Diffusion coefficient of crowding-limited Kawasaki dynamics of a lattice gas with nearest-neighbour attraction

Each site of an infinite chain is empty (0) or holds a particle (1). Strings of adjacent sites change at these rates:
0100 ⇌ 0010: 1 both ways
0101 ⇌ 0011: 1/2 forward, 1/18 back
1100 ⇌ 1010: 1/18 forward, 1/2 back
1101 ⇌ 1011: 1/36 both ways
The equilibrium is a Markov chain along the line, in which 1 follows 0 with probability 1/4 and 0 follows 1 with probability 1/4. Particles are conserved, so there is no gap: if nothing else is conserved, hydrodynamics predicts that a wave of small wave number k relaxes at the rate Dk². Bound the Green–Kubo coefficient D.

Bounds are rounded outwards (lower ones down, upper ones up). Percentages come from the printed bounds, and the one after “at least” is rounded down.

The density is 1/2, and the particle number's variance per site is χ = (1/4)(3/2)/(1/2) = 3/4. By the Varadhan–Spohn formula, Dχ is the infimum of ΣPc(d + δG)². The sum is over the forward moves, of probability P, rate c and particle displacement d, and δG is the change in any weighted count G of local patterns. G = 0 gives Dχ ≤ (3/128) + (1/128)(1/2) + (9/128)(1/18) + (3/128)(1/36) = 49/1536, so D ≤ 49/1152.

Upper bounds. Let N count a pattern, with * for any site. Scaling one count optimally removes b²/A, where b = ΣPc·d·δG and A = ΣPc·δG². For G = N(1*11) − N(11*1), the flux Pc, in units of 1/393216, splits by (d, δG) as (1, −1): 2028, (1, 0): 7189, (1, 1): 2994, (1, 2): 333. The distinct gains from a pattern of up to 4 sites that contains no 0, alone or less its mirror image:
G | b | A | D ≤
N(1*11) | 17/8192 | 251/32768 | 0.04179
N(1*11) − N(11*1) | 17/4096 | 0.01616 | 0.04112

Lower bounds. Take other reversible rates a, of either sign, on the same moves, such that forward minus backward rates in a window equal h(window less its last site) − h(window less its first). Then ΣPa·δG = 0 for every G, and Cauchy–Schwarz gives Dχ ≥ (ΣPad)²/Σ(Pa²/c).
With each rule padded to 4 sites, take a = 39 for 0100→0010, 36 for 0101→0011, 4 for 1100→1010, 1 for 1101→1011. Then h = 39[*1*] − 35[*11] + 3[1*1] − 35[11*] + 32[111], where brackets test a pattern. So Dχ ≥ (3/2)²/(9855/128), and D ≥ 0.03896.
With each rule padded to 6 sites, take a = 61 for 001000→000100, 59 for 001001→000101, 59 for 101000→100100, 57 for 101001→100101, 45 for 001010→000110, 54 for 001011→000111, 27 for 101010→100110, 36 for 101011→100111, 5 for 011000→010100, 3 for 011001→010101, 6 for 111000→110100, 4 for 111001→110101, 1 for 011011→010111, 1 for 111010→110110, 2 for 111011→110111, and otherwise 0. Then h = 61[**1**] − 2[**1*1] − 56[**11*] + 3[**111] + 2[*1**1] + 14[*1*1*] − 11[*1*11] − 56[*11**] + 43[*111*] + 8[*1111] + 2[1**1*] − 2[1*1**] − 16[1*1*1] + 16[1*111] − 11[11*1*] + 8[11*11] + 3[111**] + 16[111*1] + 8[1111*] − 24[11111]. So Dχ ≥ (279/128)²/(10161/64), and D ≥ 0.03989.

Optimizing over all patterns, or all such rates, within a window:
sites | independent choices of a | D ≥ | D ≤ | seconds
2 | – | – | 0.04254 | <0.01
3 | – | – | 0.04254 | <0.01
4 | 2 | 0.03896 | 0.04112 | <0.01
5 | – | – | 0.04075 | 0.01
6 | 4 | 0.03991 | 0.04062 | 0.05
7 | – | – | 0.04058 | 0.2
8 | 10 | 0.04028 | 0.04056 | 0.8
10 | 32 | 0.04042 | – | 1

So 0.04042 ≤ D ≤ 0.04056, a width of 0.35% of the upper bound. The uncorrelated estimate G = 0 is too high by at least 4.8%.